Quantum bond vibrations in a C₂₆H₁₆⁺ skeleton with six six-membered rings

In a Su–Schrieffer–Heeger model without Coulomb terms, 25 π electrons in all, each of spin ½, move on 26 carbon atoms, bonded along 1–2–3–4–5–6–7–8–9–10–11–12–13–14–15–16–17–18–1, 4–17, 5–14, 7–12, 10–22–23–24–25–26–21–22, 11–19–20–21. The one-electron matrix h has −t on each of the 31 bonds, and each t is the coordinate of its own untruncated oscillator, with the potential (t − 1)²/κ and the quantum ω. In units of an unstrained bond's hopping, κ = 0.5 and ω = 0.1. Enclose the ground energy E, counted from the free oscillators' zero-point energy.

Bounds are rounded outwards (lower ones down, upper ones up), and both terms of a bond's energy are rounded so as to lower it. The tables' gaps come from the printed numbers.

At t = 1, det(x + h) = x²⁶ − 31x²⁴ + 419x²² − 3262x²⁰ + 16285x¹⁸ − 54927x¹⁶ + 128409x¹⁴ − 209919x¹² + 238855x¹⁰ − 185717x⁸ + 95180x⁶ − 30142x⁴ + 5209x² − 361. The occupied Hückel levels are −2.545, −2.381, −2.100, −1.772, −1.595, −1.463, −1.345, −1.270, −1.085, −0.912, −0.730, −0.683, −0.429, the last singly, which before rounding give −36.192. A Lewis structure that doubles 1–18, 2–3, 4–17, 5–14, 6–7, 8–9, 10–11, 12–13, 15–16, 19–20, 21–26, 22–23, at t = 1.5, gives E ≤ −12·2.5 = −30.

At any geometry the electrons' energy is at least −tr|X| − μ, with X = h − μ, and tr|X| ≤ tr(A + XA⁻¹X)/2 for every matrix A > 0. That is quadratic in the t's, so H lies above a set of softened harmonic oscillators. For μ = 0 and a diagonal A, each atom adds −A/2. A bond gains −ct², with c the mean of 1/A on its two atoms, and its ground energy is −c/(1 − κc) + (ω/2)(√(1 − κc) − 1).
A = 2.1, as in McClelland's bound, gives E ≥ −26·1.05 − 31(0.625 + 0.0064) = −46.8734. Better, take A = 1.9 on the 16 atoms with two bonds and 2.3 on the ten atoms with three bonds:
nine bonds of type 2–2: c = 10/19, 1 − κc = 14/19, energy −0.7143 − 0.0071
14 bonds of type 2–3: c = 210/437, 1 − κc = 332/437, energy −0.6326 − 0.0065
eight bonds of type 3–3: c = 10/23, 1 − κc = 18/23, energy −0.5556 − 0.0058
So E ≥ −(16·1.9 + 10·2.3)/2 − 9·0.7214 − 14·0.6391 − 8·0.5614 = −46.6312.

From above, relaxing the bonds to t = 1 + κp, with p the bond order, moves the levels to −3.25, −3.05, −2.71, −2.31, −2.09, −1.91, −1.74, −1.64, −1.39, −1.22, −0.97, −0.92, −0.58, at an elastic cost of 5.388. From the unrounded levels, that determinant gives E ≤ −41.572, and mixing in states with one phonon and one electron–hole pair gives E ≤ −41.654 (60 ms). The tables give upper minus lower bound relative to the upper bound's gain over Hückel, here 5.462. The choice A = |X|, with μ at the Fermi level, makes the inequality exact at one geometry, but here μ lies on the half-filled level, so |X| is singular. The first two rows are worked above, and the last bound is a separate certificate with a full matrix A.
A | E ≥ | gap
a number | −46.8734 | 96%
by number of bonds | −46.6312 | 91%
optimized (50 ms) | −42.074 | 7.7%

The optimized A leaves frequencies of 0.59 to 0.87 times ω. Against the determinant it loses 0.502, 24% of that in the potential's minimum and 76% in zero-point energy, while the phonon admixture gains 0.082. Uncertified:
bonds | relaxed t | mean t in the lower bound
1–2 | 1.30 | 1.30
1–18 | 1.36 | 1.35
2–3, 23–24, 25–26 | 1.35 | 1.35
3–4, 22–23 | 1.30 | 1.29
4–5 | 1.22 | 1.22
4–17, 10–11, 21–22 | 1.27 | 1.27
5–6, 12–13 | 1.32 | 1.31
5–14, 14–15, 16–17 | 1.26 | 1.25
6–7, 17–18, 21–26 | 1.28 | 1.28
7–8 | 1.27 | 1.26
7–12, 20–21 | 1.25 | 1.25
8–9 | 1.34 | 1.35
9–10 | 1.29 | 1.28
10–22, 11–12 | 1.22 | 1.23
11–19 | 1.28 | 1.27
13–14 | 1.28 | 1.29
15–16 | 1.37 | 1.37
19–20 | 1.37 | 1.36
24–25 | 1.31 | 1.31

one change | range of relaxed t | E ≥, optimized A | E ≤ | gap
ω = 0.03 | as above | −41.781 | −41.598 | 3.4%
ω = 0.3 | as above | −42.757 | −41.790 | 17%
ω = 0.5 | as above | −43.358 | −41.901 | 26%
ω = 1 | as above | −44.725 | −42.118 | 44%
κ = 0.1 | 1.05 to 1.07 | −37.416 | −37.287 | 12%
κ = 0.2 | 1.09 to 1.14 | −38.592 | −38.381 | 9.6%
κ = 0.3 | 1.13 to 1.22 | −39.758 | −39.473 | 8.7%
κ = 1.2 | 1.50 to 1.91 | −50.119 | −49.279 | 6.4%
κ = 1.5 | 1.60 to 2.15 | −53.568 | −52.547 | 6.2%